30 free fermions in a decomino

A · · · ·
B C D E F
G H I J ·

A to J are unit squares. Spinless fermions fill the lowest 30 levels λₙ of the continuum −∇² in their union, which has hard walls. Bound each level and the total energy. Do these levels obey Pólya's conjecture?

Bounds are rounded outwards (lower ones down, upper ones up), and the levels' ratios to Pólya's bound are rounded down. Gaps and percentages come from the printed bounds.

With area 10, the Li–Yau bound on the sum is 2π×30²/10 ≥ 565.4. Cutting the region into rectangles, and freeing each side that isn't entirely wall, lowers every level. A rectangle's levels are π² times the sum of (half-waves/length)² along x and y:

piece | size | hard on | levels/π²
ABG | 1×3 | left, bottom, top | (1/2)² + (1/3)² = 13/36; (1/2)² + (2/3)² = 25/36; (1/2)² + 1 = 5/4; (1/2)² + (4/3)² = 73/36; (3/2)² + (1/3)² = 85/36; (3/2)² + (2/3)² = 97/36; (1/2)² + (5/3)² = 109/36; (3/2)² + 1 = 13/4; (3/2)² + (4/3)² = 145/36; too high: (1/2)² + 2² = 17/4
CDEHIJ | 3×2 | bottom, top | 0 + (1/2)² = 1/4; (1/3)² + (1/2)² = 13/36; (2/3)² + (1/2)² = 25/36; 0 + 1 = 1; (1/3)² + 1 = 10/9; 1 + (1/2)² = 5/4; (2/3)² + 1 = 13/9; 1 + 1 = 2; (4/3)² + (1/2)² = 73/36; 0 + (3/2)² = 9/4; (1/3)² + (3/2)² = 85/36; (2/3)² + (3/2)² = 97/36; (4/3)² + 1 = 25/9; (5/3)² + (1/2)² = 109/36; 1 + (3/2)² = 13/4; (5/3)² + 1 = 34/9; 0 + 2² = 4; (4/3)² + (3/2)² = 145/36; (1/3)² + 2² = 37/9; too high: 2² + (1/2)² = 17/4
F | 1×1 | right, bottom, top | (1/2)² + 1 = 5/4; (3/2)² + 1 = 13/4; too high: (1/2)² + 2² = 17/4

Hard partitions raise every level:

piece | size | levels/π²
A, F | 1×1 | 1 + 1 = 2; 1 + 2² = 5; 2² + 1 = 5; too high: 2² + 2² = 8
BCDEGHIJ | 4×2 | (1/4)² + (1/2)² = 5/16; (1/2)² + (1/2)² = 1/2; (3/4)² + (1/2)² = 13/16; (1/4)² + 1 = 17/16; (1/2)² + 1 = 5/4; 1 + (1/2)² = 5/4; (3/4)² + 1 = 25/16; (5/4)² + (1/2)² = 29/16; 1 + 1 = 2; (1/4)² + (3/2)² = 37/16; (1/2)² + (3/2)² = 5/2; (3/2)² + (1/2)² = 5/2; (5/4)² + 1 = 41/16; (3/4)² + (3/2)² = 45/16; 1 + (3/2)² = 13/4; (3/2)² + 1 = 13/4; (7/4)² + (1/2)² = 53/16; (5/4)² + (3/2)² = 61/16; (1/4)² + 2² = 65/16; (7/4)² + 1 = 65/16; (1/2)² + 2² = 17/4; 2² + (1/2)² = 17/4; (3/2)² + (3/2)² = 9/2; (3/4)² + 2² = 73/16; 1 + 2² = 5; 2² + 1 = 5; too high: (7/4)² + (3/2)² = 85/16

Crouzeix–Raviart levels μₙ on triangles of diameter at most h give 1/λₙ ≤ 1/μₙ + (0.1893h)² (Liu). This proves λ₃₆ ≥ 55.6, which lets the Lehmann–Goerisch method turn 35 piecewise polynomial Ritz functions into lower bounds. Level by level, there are four lower bounds and two upper ones:

n | ≥ cut | ≥ enclosing 5×3 box | ≥ Liu | ≥ Lehmann | ≤ Ritz | ≤ partitioned
1 | 2.46 | 1.49 | 3.01 | 3.0223 | 3.0224 | 3.09
2 | 3.56 | 2.67 | 4.68 | 4.7013 | 4.7014 | 4.94
3 | 3.56 | 4.64 | 7.42 | 7.4588 | 7.4589 | 8.02
4 | 6.85 | 4.78 | 9.98 | 10.0530 | 10.0531 | 10.49
5 | 6.85 | 5.96 | 10.48 | 10.5523 | 10.5524 | 12.34
6 | 9.86 | 7.41 | 11.92 | 12.0009 | 12.0010 | 12.34
7 | 10.96 | 7.93 | 12.92 | 12.9950 | 12.9951 | 15.43
8 | 12.33 | 10.26 | 14.76 | 14.8562 | 14.8563 | 17.89
9 | 12.33 | 10.70 | 16.24 | 16.3394 | 16.3395 | 19.74
10 | 12.33 | 10.96 | 17.99 | 18.1371 | 18.1373 | 19.74
11 | 14.25 | 11.44 | 19.60 | 19.7392 | 19.7393 | 19.74
12 | 19.73 | 13.42 | 22.27 | 22.5198 | 22.5199 | 22.83
13 | 20.01 | 14.25 | 23.43 | 23.6785 | 23.6786 | 24.68
14 | 20.01 | 15.30 | 23.61 | 23.8647 | 23.8649 | 24.68
15 | 22.20 | 16.18 | 24.39 | 24.6434 | 24.6436 | 25.30
16 | 23.30 | 17.94 | 26.38 | 26.6769 | 26.6772 | 27.76
17 | 23.30 | 18.59 | 28.66 | 28.9819 | 28.9823 | 32.08
18 | 26.59 | 19.12 | 30.09 | 30.4930 | 30.4935 | 32.08
19 | 26.59 | 19.73 | 31.51 | 31.9436 | 31.9442 | 32.70
20 | 27.41 | 20.44 | 33.45 | 33.9141 | 33.9150 | 37.63
21 | 29.88 | 21.09 | 35.17 | 35.6890 | 35.6902 | 40.10
22 | 29.88 | 23.73 | 36.80 | 37.4231 | 37.4249 | 40.10
23 | 32.07 | 23.86 | 38.62 | 39.3041 | 39.3064 | 41.95
24 | 32.07 | 24.08 | 39.39 | 40.1387 | 40.1406 | 41.95
25 | 32.07 | 26.36 | 40.62 | 41.3974 | 41.4006 | 44.42
26 | 37.28 | 27.41 | 41.39 | 42.1586 | 42.1620 | 45.04
27 | 39.47 | 27.81 | 42.31 | 43.0908 | 43.0950 | 49.35
28 | 39.75 | 28.99 | 43.89 | 44.7447 | 44.7496 | 49.35
29 | 39.75 | 29.21 | 44.63 | 45.4211 | 45.4302 | 49.35
30 | 40.57 | 29.65 | 45.63 | 46.4857 | 46.4942 | 49.35

Below, bracketing sums the cut and partitioned columns, and the finer Liu row and the last row sum theirs. The other rows are separate runs. Rows with a polynomial degree use Lehmann–Goerisch and Ritz, on meshes that are plain or graded towards the re-entrant corners. Liu's totals are compared with the last upper bound.

method | size | total ≥ | total ≤ | gap/upper | time
bracketing | 3 and 3 pieces | 657 | 855 | 23% | –
Liu, h = 0.35 | 448 edges | 648.7 | – | 18% | 0.1 s
Liu, h = 0.088 | 7552 edges | 781.2 | – | 1.4% | 2.2 s
degree 2 | 129 functions | no bound, as Ritz value 35 is 65.94 | 851.7 | – | 10 ms
degree 3 | 313 functions | 738 | 799 | 7.6% | 50 ms
degree 3, graded | 517 functions | 749 | 798 | 6.1% | 80 ms
degree 5, graded | 2081 functions | 792.424 | 792.470 | 0.0058% | 0.3 s

Pólya's λₙ ≥ 4πn/10 holds for all 30: in order, the levels are at least 2.40, 1.87, 1.97, 1.99, 1.67, 1.59, 1.47, 1.47, 1.44, 1.44, 1.42, 1.49, 1.44, 1.35, 1.30, 1.32, 1.35, 1.34, 1.33, 1.34, 1.35, 1.35, 1.35, 1.33, 1.31, 1.29, 1.27, 1.27, 1.24, 1.23 times as high. Summed, it would give 584.3, or 74% of the last upper bound.